Weighted clusters for a Kitaev–Γ-type model on a bond-depleted checkerboard lattice, K = (1, 1), Γ = −0.3

Spins 1/2 with Pauli matrices σ = (X, Y, Z) sit on an infinite checkerboard lattice with 1/2 of its bonds removed. Its 2D cell has four sites (A1 to A4), and A4(1,0) is A4 shifted by (1,0) cells. Each cell's six bonds form two symmetry classes:
class 1, K₁ = 1: x-bonds A1–A4, A2–A3 (making dimers)
class 2, K₂ = 1: y-bonds A1–A2, A3–A4(1,0); z-bonds A1–A2(−1,−1), A3–A4(0,1) (making chains)
H = Σ K σᵞᵢσᵞⱼ + Γ Σ (σᵅᵢσᵝⱼ + σᵝᵢσᵅⱼ) counts each bond once, with Γ = −0.3. Here γ is the bond's own axis, and α and β are the other two. Bound the ground-state energy per site, e.

Bounds are rounded outwards (lower ones down, upper ones up). Unless stated otherwise, gaps and percentages come from the printed numbers.

Let k₁, k₂ be the means of ⟨σᵞσᵞ⟩ over each class and g₁, g₂ those of ⟨σᵅσᵝ + σᵝσᵅ⟩ over each class. Then e = 0.5 k₁ + k₂ − 0.15 g₁ − 0.3 g₂. A symmetry that permutes the bonds' axes permutes X, Y and Z with them, by a rotation that includes time reversal if the permutation is odd. One bond is diagonal in Bell states, with levels −1, −1, 1.6, 0.4. Term by term, e ≥ −(3/2) × 1 = −1.5000.

Any state bounds e from above. These repeat a unit along the given cell vectors, perhaps with commuting or disjoint gates on top, so that interval arithmetic can evaluate them on the infinite lattice.
optimized unit | repeated by | e ≤
twelve unentangled spins | (1,0) (0,3) | −0.7604
twelve spins with 18 commuting gates exp(−iθSᶻSᶻ), one a bond, in local axes | (1,0) (0,3) | −0.8471
two 12-site clusters | (2,−2) (1,2) | −0.8364
one 14-site and one 10-site cluster joined by six 4-site gates | (2,0) (0,3) | −0.8576

For Anderson's cluster bound, spread one cell's total couplings, 2 for k₁, 4 for k₂, −0.6 for g₁ and −1.2 for g₂, over the matching terms in a cluster, to make an operator W. Averaged over its symmetry copies, ⟨W⟩ = 4e in the ground state, so e ≥ λ/4 for its lowest eigenvalue λ. The weights can be tuned, and other terms added with weights that cancel over equivalent places, since neither changes that average. These are five of 38 clusters tried with tuned weights, each the best trade-off of bound and simplicity in its size range, except IV, picked as a weaker contrast:
I, A1 with its three neighbours and one further site: A1, A4, A2(−1,−1), A2, A3(−1,0)
II, a class-2 bond with its four neighbours and one further site: A1, A2, A4, A3, A1(1,1), A2(−1,−1), A3(0,−1)
III, A1 with its three neighbours and four further sites: A1, A4, A2(−1,−1), A2, A3(−1,0), A3(0,−1), A3, A1(1,1)
IV, a class-1 bond with its four neighbours and two further sites: A1, A4, A2, A3(−1,0), A3(0,−1), A2(−1,−1), A3, A2(−1,0)
V, a class-1 bond with its four neighbours and four further sites: A1, A4, A2, A3(−1,0), A3(0,−1), A2(−1,−1), A2(0,−1), A3(−1,−1), A1(1,1), A4(−1,1)

The table has certified lower bounds on e, with the number of free weights in brackets. The gap is from a row's best bound to the best trial state's energy, relative to that energy's magnitude, 0.8576.
cluster | sites | bonds by class | equal weights | tuned weights | added pair terms | added four-site terms | gap | seconds
I | 5 | 1+3 | −1.0498 | −0.9953 (4) | −0.9799 (35) | −0.9792 (71) | 14% | 0.8
II | 7 | 2+4 | −1.0445 | −0.9618 (8) | −0.9417 (82) | not run | 9.8% | 4
III | 8 | 2+5 | −1.0199 | −0.9495 (10) | −0.9296 (122) | not run | 8.4% | 12
IV | 8 | 3+4 | −1.0921 | −0.9734 (4) | −0.9412 (35) | not run | 9.7% | 2
V | 10 | 3+6 | −1.0742 | −0.9583 (6) | not run | not run | 12% | 2
On III, tuned weights close 43% of the gap from −1.0199 and added pair terms 12%. The 8 sites of III beat the 10 of V by 0.0287.

Number the sites of III from 1 to 8. Each row's terms share its weight evenly.
for | terms | equal weight | mean in a ground state of that W | tuned weight
k₁ | 1–2 | 1 | −0.295 | 1.26
k₁ | 4–7 | 1 | −0.846 | 0.74
k₂ | 1–3 | 0.8 | −0.925 | 0.86
k₂ | 1–4 | 0.8 | −0.215 | 1.44
k₂ | 2–5 | 0.8 | −0.793 | 0.53
k₂ | 2–6 | 0.8 | −0.510 | 0.49
k₂ | 4–8 | 0.8 | −0.468 | 0.68
g₁ | 1–2 | −0.3 | 0.588 | −0.27
g₁ | 4–7 | −0.3 | 0.092 | −0.33
g₂ | 1–3 | −0.24 | 0.021 | −0.36
g₂ | 1–4 | −0.24 | 0.658 | −0.26
g₂ | 2–5 | −0.24 | 0.115 | −0.21
g₂ | 2–6 | −0.24 | 0.408 | −0.17
g₂ | 4–8 | −0.24 | 0.488 | −0.2
Equal weights let k₂ be −0.925 on 1–3 but −0.215 on the equivalent 1–4. Tuning gives these two terms the weights 0.86 and 1.4, and both means become −0.552 in a mixture of the tuned W's lowest states. With these rounded weights, interval Cholesky factorization proves W ≥ −3.7982, so e ≥ −0.9496. The table's −0.9495 comes from a separate certificate, with the weights tuned to seven decimals.

That optimum still tells apart operators that the lattice makes equivalent. Added terms equalize the sets (a), (b) and (c) in turn, each the best of up to four tried, using six of the 112 further free weights.
set | added terms | mean just before its turn | weight
(a) | Z₁Y₅ | −0.487 | −0.075
(a) | Z₂Y₄ | −0.250 | 0.091
(a) | Y₇Z₈ | −0.420 | −0.016
(b) | X₁Y₆ | −0.122 | 0.011
(b) | Z₁X₇ | −0.421 | −0.217
(b) | X₂Y₃ | −0.172 | 0.206
(c) | X₁Z₈ | −0.390 | −0.215
(c) | X₃Y₄ | −0.190 | 0.205
(c) | Y₅X₆ | −0.220 | 0.01
The 14 earlier weights are now 1.262, 0.738, 0.717, 1.603, 0.542, 0.405, 0.733, −0.441, −0.159, −0.002, −0.833, −0.141, −0.128, −0.096. With this rounding, W ≥ −3.7589, so e ≥ −0.9398, a gain of 0.0098. With unrounded weights, the three steps bring 23%, 19% and 58% of the gain. The table's −0.9296 comes from a separate certificate, with all 122 free weights tuned to seven decimals.

The best lower bound is the table's entry for III with added pair terms, whose certificate isn't printed. So −0.9296 ≤ e ≤ −0.8576, which is 0.0972 to 0.1692 below the unentangled state's −0.7604. Diagonalizing 16 sites with periods (1,0) (0,4) gives an uncertified −0.8894.
uncertified mean | optimum of cluster III | best trial state | difference × coefficient in e
k₁ | −0.5056 | −0.5037 | 0.0010
k₂ | −0.5266 | −0.4414 | 0.0852
g₁ | 0.3433 | 0.2348 | 0.0163
g₂ | 0.3289 | 0.4308 | −0.0306
The last column adds up to 0.0719, which differs from cluster III's gap of 0.0720 owing to rounding.

Retuning cluster III, without added terms, at other values of Γ gives these bounds, beside its uncertified means:
Γ | e ≥ | k₁ | k₂ | g₁ | g₂
−0.9 | −1.4027 | −0.36 | −0.37 | 0.64 | 0.63
−0.7 | −1.2246 | −0.41 | −0.44 | 0.57 | 0.54
−0.5 | −1.0716 | −0.45 | −0.50 | 0.50 | 0.44
−0.1 | −0.8703 | −0.51 | −0.59 | 0.25 | 0.14
0.1 | −0.8703 | −0.51 | −0.59 | −0.25 | −0.14
0.5 | −1.0716 | −0.45 | −0.50 | −0.50 | −0.44
Used as a trial state at another Γ, the original ground state has energy e + (0.5 g₁ + g₂)(Γ + 0.3), which can't be below that row's bound. Since e ≤ −0.8576, Γ = 0.1 gives 0.5 g₁ + g₂ ≥ (−0.8703 + 0.8576)/0.4 ≥ −0.032 and Γ = −0.9 gives 0.5 g₁ + g₂ ≤ (−1.4027 + 0.8576)/(−0.6) ≤ 0.909.